A relativistic kinetic energy with a quadratic-plus-quartic potential in three dimensions

(a) A particle in three dimensions has H = √(p² + M²) + V with M = 1 and V = 2r⁴ + r²/2 (ħ = c = 1). Enclose its lowest energy E₀ with angular momentum ℓ = 2.
(b) As in (a), with V = 2r⁴ + 2r².
(c) As in (a), with V = 2r⁴ + 4r².

Bounds are rounded outwards (lower ones down, upper ones up), and Kato's constant is rounded down. Gaps and percentages come from the rounded numbers as printed.

(a) Writing ψ = r²Yf(r), with Y a spherical harmonic, makes f a radial function in 7 dimensions, on which |p| acts as it does there. As e^(−t|p|) preserves positivity, Barta's |p| ≥ (|p|φ)/φ holds for φ > 0. On the Poisson kernel b(b² + r²)^(−4), and on its integral over b, |p| acts as −∂/∂b. By Cauchy–Schwarz, √(p² + M²) ≥ k|p| + M√(1 − k²) for 0 ≤ k ≤ 1.

Kato's inequality has the constant 8/π > 5/2 here, so |p| ≥ (5/2)/r. With k = 24/25 and U = V + (24/25)((5/2)/r),
  r(U − 4) = 2r⁵ + r³/2 − 4r + 12/5 = (r − 3/4)²(2r³ + 3r² + 31r/8 + 33/8) + r/128 + 51/640 ≥ 0
so E₀ ≥ 4 + 7/25 = 107/25 = 4.28.

φ = (4/9 + r²)^(−3) gives |p| ≥ 4/(4/9 + r²). With k = 24/25 and U = V + (24/25)(4/(4/9 + r²)),
  (9r² + 4)(U − 14/3) = 18r⁶ + 25r⁴/2 − 40r² + 1192/75 = (r² − 2/3)²(18r² + 71/2) + (r² − 1/3)² + 1/225 ≥ 0
so E₀ ≥ 14/3 + 7/25 = 371/75 > 4.94.

φ = (1 + r²)^(−4) gives |p| ≥ (7 − r²)/(1 + r²). With k = 24/25 and U = V + (24/25)((7 − r²)/(1 + r²)),
  (r² + 1)(U − 121/25) = 2r⁶ + 5r⁴/2 − 53r²/10 + 47/25 = 2r²(r² − 1/2)² + (9/2)(r² − 29/45)² + 1/90 ≥ 0
so E₀ ≥ 121/25 + 7/25 = 128/25 = 5.12.

Upper bound. The state f = e^(−a²r²/2) has ⟨H⟩ ≤ √(7a²/2 + 1) + 63/(2a⁴) + 7/(4a²), by concavity of the root. That is least near a = 2.40, and a = 5/2 gives E₀ ≤ √366/4 + 504/625 + 7/25 = 679/625 + √366/4 < 5.87.

So 5.12 ≤ E₀ ≤ 5.87, a gap of 16% of the height above M + min V (4.70). Numerically (uncertified) E₀ ≈ 5.703. On the same scale the lower bounds 4.28, 4.94 and 5.12 miss it by 30%, 16% and 12%, and the upper by 3.6%.

(b) Kato's inequality has the constant 8/π > 5/2 here, so |p| ≥ (5/2)/r. With k = 24/25 and U = V + (24/25)((5/2)/r),
  r(U − 73/15) = 2r⁵ + 2r³ − 73r/15 + 12/5 = (r − 2/3)²(2r³ + 8r²/3 + 14r/3 + 473/120) + (1183/1080)(r − 10/13)² ≥ 0
so E₀ ≥ 73/15 + 7/25 = 386/75 > 5.14.

φ = (4/9 + r²)^(−3) gives |p| ≥ 4/(4/9 + r²). With k = 24/25 and U = V + (24/25)(4/(4/9 + r²)),
  (9r² + 4)(U − 11/2) = 18r⁶ + 26r⁴ − 83r²/2 + 314/25 = (r² − 1/2)²(18r² + 42) + 2(r² − 1)² + 3/50 ≥ 0
so E₀ ≥ 11/2 + 7/25 = 289/50 = 5.78.

φ = (16/25 + r²)^(−4) gives |p| ≥ (28/5 − 5r²/4)/(16/25 + r²). With k = 24/25 and U = V + (24/25)((28/5 − 5r²/4)/(16/25 + r²)),
  (25r² + 16)(U − 283/50) = 50r⁶ + 82r⁴ − 279r²/2 + 1096/25 = 50r²(r² − 1/2)² + 132(r² − 19/33)² + 68/825 ≥ 0
so E₀ ≥ 283/50 + 7/25 = 297/50 = 5.94.

Upper bound. The state f = e^(−a²r²/2) has ⟨H⟩ ≤ √(7a²/2 + 1) + 63/(2a⁴) + 7/a², by concavity of the root. That is least near a = 2.61, and a = 5/2 gives E₀ ≤ √366/4 + 504/625 + 28/25 < 6.71.

So 5.94 ≤ E₀ ≤ 6.71, a gap of 14% of the height above M + min V (5.53). Numerically (uncertified) E₀ ≈ 6.530. On the same scale the lower bounds 5.14, 5.78 and 5.94 miss it by 25%, 14% and 11%, and the upper by 3.3%.

(c) Kato's inequality has the constant 8/π > 5/2 here, so |p| ≥ (5/2)/r. With k = 24/25 and U = V + (24/25)((5/2)/r),
  r(U − 28/5) = 2r⁵ + 4r³ − 28r/5 + 12/5 = (r − 3/5)²(2r³ + 12r²/5 + 154r/25 + 816/125) + 2r/125 + 156/3125 ≥ 0
so E₀ ≥ 28/5 + 7/25 = 147/25 = 5.88.

φ = (4/9 + r²)^(−3) gives |p| ≥ 4/(4/9 + r²). With k = 24/25 and U = V + (24/25)(4/(4/9 + r²)),
  (9r² + 4)(U − 32/5) = 18r⁶ + 44r⁴ − 208r²/5 + 224/25 = 18r²(r² − 1/3)² + 56(r² − 2/5)² + 6r²/5 ≥ 0
so E₀ ≥ 32/5 + 7/25 = 167/25 = 6.68.

φ = (16/25 + r²)^(−4) gives |p| ≥ (28/5 − 5r²/4)/(16/25 + r²). With k = 24/25 and U = V + (24/25)((28/5 − 5r²/4)/(16/25 + r²)),
  (25r² + 16)(U − 33/5) = 50r⁶ + 132r⁴ − 131r² + 144/5 = (r² − 2/5)²(50r² + 171) + (r² − 6/5)² + r²/5 ≥ 0
so E₀ ≥ 33/5 + 7/25 = 172/25 = 6.88.

Upper bound. The state f = e^(−a²r²/2) has ⟨H⟩ ≤ √(7a²/2 + 1) + 63/(2a⁴) + 14/a², by concavity of the root. That is least near a = 2.87, and a = 3 gives E₀ ≤ √130/2 + 7/18 + 14/9 = 35/18 + √130/2 < 7.65.

So 6.88 ≤ E₀ ≤ 7.65, a gap of 12% of the height above M + min V (6.45). Numerically (uncertified) E₀ ≈ 7.447. On the same scale the lower bounds 5.88, 6.68 and 6.88 miss it by 24%, 12% and 8.8%, and the upper by 3.1%.